Closed-walk bounds for the Γ-matrix Kitaev model on a modulated diamond lattice, K = (3, 2)

Spins 3/2, each with five anticommuting Hermitian matrices Γ that square to 1, sit on an infinite diamond lattice with a periodic pattern of couplings. Its 3D cell has four sites (A1, A2, B, C), and B(0,1,0) is B shifted by (0,1,0) cells. Each cell's eight bonds form two symmetry classes:
class 1, K₁ = 3: A1–B, A1–B(0,1,0), A2–B, A2–B(1,0,0) (making sheets)
class 2, K₂ = 2: A1–C, A1–C(−1,0,0), A2–C(0,0,−1), A2–C(0,−1,−1) (making sheets)
A site uses a different Γ for each of its bonds in H = Σ K ΓᵢΓⱼ. Bound the ground-state energy per site, e, without assuming a flux sector.

Bounds are rounded outwards (lower ones down, upper ones up), and any percentage after “over” down. Gaps come from the printed bounds.

Kitaev's mapping turns H into free Majorana fermions with conserved bond signs uᵢⱼ = −uⱼᵢ = ±1. For the best signs, e = −⟨|ε|⟩/2, averaged over the eigenvalues ε of Mᵢⱼ = iKuᵢⱼ. Row sums show |ε| ≤ 12. The moments μₙ = ⟨εⁿ⟩ count closed walks, and odd loops cancel against their reverses. Let w₁, w₂ be the mean product of iu around these loops, from −1 (π flux) to 1:
w₁: A1–B–A2–B(1,0,0)–A1(1,0,0)–C, four hexagons a cell
w₂: A1–C–A2(0,1,1)–C(0,1,0)–A1(0,1,0)–B(0,1,0), four hexagons a cell
With ΣK² = 26 at A1, 36 at B and 16 at C,
  μ₂ = 26
  μ₄ = 1258
  μ₆ = 72488 + 3888w₁ + 1728w₂
  μ₈ = 4525582 + 632448w₁ + 258048w₂ + 79108v
where −1 ≤ v ≤ 1 averages the twelve further loops a cell that 8 steps can trace.

Cauchy–Schwarz gives e ≥ −√μ₂/2 ≥ −2.5496. An even polynomial that touches t = |ε| from above at 3 and 8 uses more:
  83520 + 13465t² − 170t⁴ + t⁶ − 63888t = (t − 3)²(t − 8)²(145 + 22t + t²) ≥ 0.
Averaging gives 63888⟨|ε|⟩ ≤ 292238 + 3888w₁ + 1728w₂, which is at most 297854, at w₁ = 1 and w₂ = 1. So e ≥ −148927/63888 > −2.3311.

For a trial sector, take u = 1 along each bond as listed, but −1 on A1–B(0,1,0), A2–B(1,0,0), A1–C(−1,0,0) and A2–C(0,−1,−1), repeated in every cell. Then w₁ = 1 and w₂ = 1, and this sector has μ₄ = 1258 and μ₆ = 78104. Hölder's inequality gives e ≤ −√(μ₂³/μ₄)/2 ≤ −1.8689, and polynomials under |ε| of degree 8, 12 and 32 give −2.1060, −2.1839 and −2.2458. An uncertified band sum is −2.2552.

Any even polynomial above |ε| on [0, 12] bounds e from below once every loop is given its worst flux. A linear program picks one of each degree, and Sturm's theorem checks it. The last two columns describe the uncertified optimum, and like the gap they use the loop relations.
degree | loop types | e ≥ | with loop relations | relative gap to −2.2458 | touches at t | w₁, w₂
2 | 0 | −2.5496 | −2.5496 | 14% | 5.1 | –
4 | 0 | −2.4437 | −2.4437 | 8.8% | 4.6, 12.0 | –
6 | 2 | −2.3260 | −2.3260 | 3.6% | 3.4, 8.1 | 1, 1
8 | 8 | −2.3179 | −2.3109 | 2.9% | 3.2, 7.8, 12.0 | 1, 1
10 | 22 | −2.3070 | −2.2859 | 1.8% | 2.7, 6.3, 9.1 | 1, 1
12 | 91 | −2.3070 | −2.2814 | 1.6% | 2.5, 6.0, 8.9, 12.0 | 1, 1
The 2384 loop relations at degree 12 are among the linear inequalities that follow when two loops' signs fix that of a third.

The best lower bound is the table's entry for degree 12 with loop relations, from a separate polynomial that isn't printed. So −2.2814 ≤ e ≤ −2.2458. At degree 12 with the loop relations, w₁ ≤ −0.24 would force e ≥ −2.2456, so over 38% of those hexagons have zero flux; and w₂ ≤ −0.55 would force e ≥ −2.2456, so over 22% of those hexagons have zero flux. The 0.0356 between the bounds is too wide for this energy argument to fix the sign of w₁ or w₂.